The critical coupling of a confined well on the line

(a) A particle on the line is kept in |x| < 1, with ∂ψ/∂n = −2ψ at |x| = 1. It has H = p² − λv, with ħ = 1 and v = 1 − x². Enclose the coupling λ₁ above which it has a negative level among odd states.
(b) As in (a), with v = 1 − |x|³.
(c) As in (a), with v = 1 − x⁴.

Bounds are rounded outwards (lower ones down, upper ones up), and β is rounded up. Gaps and percentages come from the rounded numbers as printed.

(a) Writing ψ = xf(|x|) makes f a radial function in 3 dimensions, with ∇²f = f″ + 2f′/x and weight x². Below, x stands for |x|. The wall sets f′(1) = −3f(1). Let G invert f ↦ −∇²f; here Gxⁿ = ((n + 5)/3 − xⁿ⁺²)/((n + 2)(n + 3)). Then 1/λ₁ is the top eigenvalue of the positive Birman–Schwinger operator K = Gv. The trace of K is (Gv)(0) = 5/18 − 7/60 = 29/180, so λ₁ ≥ 180/29 > 6.206.

For f > 0 and g = Kf, −∇²g = vf, so Barta's inequality and the Rayleigh quotient of g give inf f/g ≤ λ₁ ≤ ∫vfg/∫vg². Integrals use ∫xⁿ = 1/(n + 3) with the weight.

With f = 1, vf = 1 − x² and g = (1/180)h, where h = 29 − 30x² + 9x⁴.
  (29 − 30x² + 9x⁴)(f/g − 31/5) = 1/5 + 186x² − 279x⁴/5 = x²(186 − 279x²/5) + 1/5 ≥ 0
  ∫vfh = 29/3 − 59/5 + 39/7 − 1 = 256/105
  ∫vh² = 841/3 − 2581/5 + 3162/7 − 218 + 621/11 − 81/13 = 721792/15015
So λ₁ ≥ 31/5 = 6.2 and λ₁ ≤ 180·(256/105)/(721792/15015) = 51480/5639 < 9.130.

By the trace, K's other eigenvalues are at most 29/180 − 5639/51480 ≤ 0.052 = β. This f has ∫vf² = 1/3 − 1/5 = 2/15, and Temple's inequality for K gives λ₁ ≥ (∫vfg − β∫vf²)/(∫vg² − β∫vfg) = (64/4725 − 0.052·(2/15))/(45112/30405375 − 0.052·(64/4725)) > 8.483.

So 8.483 ≤ λ₁ ≤ 9.130, a gap of 7.2% of λ₁ itself. Numerically (uncertified) λ₁ ≈ 9.0000. On the same scale the lower bounds 6.206, 6.200 and 8.483 miss it by 31%, 31% and 5.7%, and the upper by 1.4%.

(b) The trace of K is (Gv)(0) = 5/18 − 4/45 = 17/90, so λ₁ ≥ 90/17 > 5.29.

With f = 1, vf = 1 − x³ and g = (1/90)h, where h = 17 − 15x² + 3x⁵.
  (17 − 15x² + 3x⁵)(f/g − 21/4) = 3/4 + 315x²/4 − 63x⁵/4 = x²(1 − x)(63/4 + 63x/4 + 63x²/4) + 63x² + 3/4 ≥ 0
  ∫vfh = 17/3 − 3 − 17/6 + 9/4 − 3/11 = 239/132
  ∫vh² = 289/3 − 102 − 289/6 + 225/7 + 153/2 − 63/2 − 102/11 + 99/13 − 9/16 = 1013317/48048
So λ₁ ≥ 21/4 = 5.25 and λ₁ ≤ 90·(239/132)/(1013317/48048) < 7.73.

By the trace, K's other eigenvalues are at most 17/90 − 1013317/7829640 ≤ 0.06 = β. This f has ∫vf² = 1/3 − 1/6 = 1/6, and Temple's inequality for K gives λ₁ ≥ (∫vfg − β∫vf²)/(∫vg² − β∫vfg) = (239/11880 − 0.06·(1/6))/(1013317/389188800 − 0.06·(239/11880)) > 7.24.

So 7.24 ≤ λ₁ ≤ 7.73, a gap of 6.4% of λ₁ itself. Numerically (uncertified) λ₁ ≈ 7.627. On the same scale the lower bounds 5.29, 5.25 and 7.24 miss it by 31%, 31% and 5.1%, and the upper by 1.4%.

(c) The trace of K is (Gv)(0) = 5/18 − 1/14 = 13/63, so λ₁ ≥ 63/13 > 4.84.

With f = 1, vf = 1 − x⁴ and g = (1/126)h, where h = 26 − 21x² + 3x⁶.
  (26 − 21x² + 3x⁶)(f/g − 29/6) = 1/3 + 203x²/2 − 29x⁶/2 = x²(1 − x²)(29/2 + 29x²/2) + 87x² + 1/3 ≥ 0
  ∫vfh = 26/3 − 21/5 − 26/7 + 8/3 − 3/13 = 4352/1365
  ∫vh² = 676/3 − 1092/5 − 235/7 + 416/3 − 567/11 − 12 + 9 − 9/19 = 417024/7315
So λ₁ ≥ 29/6 > 4.83 and λ₁ ≤ 126·(4352/1365)/(417024/7315) = 49742/7059 < 7.05.

By the trace, K's other eigenvalues are at most 13/63 − 7059/49742 ≤ 0.065 = β. This f has ∫vf² = 1/3 − 1/7 = 4/21, and Temple's inequality for K gives λ₁ ≥ (∫vfg − β∫vf²)/(∫vg² − β∫vfg) = (2176/85995 − 0.065·(4/21))/(11584/3225915 − 0.065·(2176/85995)) > 6.64.

So 6.64 ≤ λ₁ ≤ 7.05, a gap of 5.9% of λ₁ itself. Numerically (uncertified) λ₁ ≈ 6.961. On the same scale the lower bounds 4.84, 4.83 and 6.64 miss it by 30%, 31% and 4.6%, and the upper by 1.3%.